Is (d, p, μ⁻) bound?

With rounded mass ratios and Coulomb forces alone, (d, p, μ⁻) has masses 18, 9 and 1 and charges 1, 1 and −1. In the 3D continuum (ħ = 1),
H = p₁²/36 + p₂²/18 + p₃²/2 + 1/r₁₂ − 1/r₁₃ − 1/r₂₃.
E is the bottom of the spectrum at zero total momentum.

Final and intermediate bounds are rounded outwards (lower ones down, upper ones up), with their coefficients rounded in the safe direction. Percentages come from the printed numbers.

1. The threshold. The atom 13 has reduced mass 18/19 and energy −9/19 and the atom 23 has reduced mass 0.9 and energy −0.45, so binding means E < −9/19 ≈ −0.47368.

2. One exponential. Any state's mean energy bounds E from above. Put r₁₂ = x + y, r₁₃ = x + z, r₂₃ = y + z, with volume r₁₂r₁₃r₂₃ dx dy dz. For the weight exp(−αx − βy − γz), let Π = αβγ. In units of 1/Π³, the overlap (the integral of 1) is 2(α + β + γ)(αβ + αγ + βγ) − 4Π, and the integral of 1/r₁₂ is 2α²β² + (α + β + γ)Π. By parts, ψ = e^(−F) has ⟨p²⟩ = ⟨∇²F⟩/2. Between two exponentials with exponents a, b and a′, b′ at a particle, its p² gives (a + b)(a′ + b′) − (ab′ + a′b)(1 − cos θ), with θ the angle there, and the integral of 1 − cos θ₁ is 4α²(β + γ). Take ψ = exp(−r₁₂/2 − 13r₁₃/2).
ψ² has (α, β, γ) = (14, 1, 13), Π = 182 and overlap 2·28·209 − 4·182 = 10976. 1/r₁₂ gives 2·14² + 5096 = 5488, 1/r₁₃ gives 2·182² + 5096 = 71344 and 1/r₂₃ gives 2·13² + 5096 = 5434.
Then p₁² gives (1/2)·5488 + (13/2)·71344 = 466480, p₂² gives (1/2)·5488 = 2744 and p₃² gives (13/2)·71344 = 463736. The kinetic energy is (1/36)·466480 + (1/18)·2744 + (1/2)·463736 = 2204804/9 and the net attraction is −5488 + 71344 + 5434 = 71290.
Multiplying the exponents by λ gives ⟨H⟩ ≤ 22.3195λ² − 6.49508λ. At λ ≈ 0.1455, E ≤ −6.49508²/(4·22.3195) ≤ −0.47252. That is 0.25% above −9/19.

3. Two exponentials. Take ψ = φ + χ, with φ = exp(−3r₁₃ − 8r₂₃) and χ = exp(−r₁₂ − 8r₁₃ − r₂₃).
φ² has (α, β, γ) = (6, 16, 22), Π = 2112 and overlap 2·44·580 − 4·2112 = 42592. 1/r₁₂ gives 2·96² + 92928 = 111360, 1/r₁₃ gives 2·132² + 92928 = 127776 and 1/r₂₃ gives 2·352² + 92928 = 340736.
Then p₁² gives 3·127776 = 383328, p₂² gives 8·340736 = 2725888 and p₃² gives 3·127776 + 8·340736 = 3109216. The kinetic energy is (1/36)·383328 + (1/18)·2725888 + (1/2)·3109216 = 15450248/9 and the net attraction is −111360 + 127776 + 340736 = 357152.
φχ has (α, β, γ) = (12, 10, 20), Π = 2400 and overlap 2·42·560 − 4·2400 = 37440. 1/r₁₂ gives 2·120² + 100800 = 129600, 1/r₁₃ gives 2·240² + 100800 = 216000 and 1/r₂₃ gives 2·200² + 100800 = 180800. The three 1 − cos θ give 17280, 12800 and 35200.
Then p₁² gives 27·37440 − 3·17280 = 959040, p₂² gives 16·37440 − 8·12800 = 496640 and p₃² gives 99·37440 − 67·35200 = 1348160. The kinetic energy is (1/36)·959040 + (1/18)·496640 + (1/2)·1348160 = 6554800/9 and the net attraction is −129600 + 216000 + 180800 = 267200.
χ² has (α, β, γ) = (18, 4, 18), Π = 1296 and overlap 2·40·468 − 4·1296 = 32256. 1/r₁₂ gives 2·72² + 51840 = 62208, 1/r₁₃ gives 2·324² + 51840 = 261792 and 1/r₂₃ gives 2·72² + 51840 = 62208.
Then p₁² gives 62208 + 8·261792 = 2156544, p₂² gives 62208 + 62208 = 124416 and p₃² gives 8·261792 + 62208 = 2156544. The kinetic energy is (1/36)·2156544 + (1/18)·124416 + (1/2)·2156544 = 1145088 and the net attraction is −62208 + 261792 + 62208 = 261792.
Relative to φ², the other two have the weights 2·(22/25)³ = 1.362944 and (44/27)³ ≈ 4.3277956. The sums are about 233218.0 for the norm, 7665048 for the kinetic energy and 1854313 for the attraction.
Multiplying the exponents by λ gives ⟨H⟩ ≤ 32.8665λ² − 7.95098λ. At λ ≈ 0.1210, E ≤ −7.95098²/(4·32.8665) ≤ −0.48087.

Result: E ≤ −0.48087. The system is bound by at least 0.48087 − 9/19 ≥ 0.00718, or about 1.5% of the atom's binding energy, which step 2's state missed. A large basis gives −0.51322 (uncertified), so the proof finds about 18% of the binding.
Step 3's state has ⟨1/r₁₂⟩ ≤ 0.290, ⟨1/r₁₃⟩ ≈ 0.807 and ⟨1/r₂₃⟩ ≈ 0.444. So it stays below −9/19 while the coefficient of 1/r₁₂ is under 1 + 0.00718/0.290 ≥ 1.024.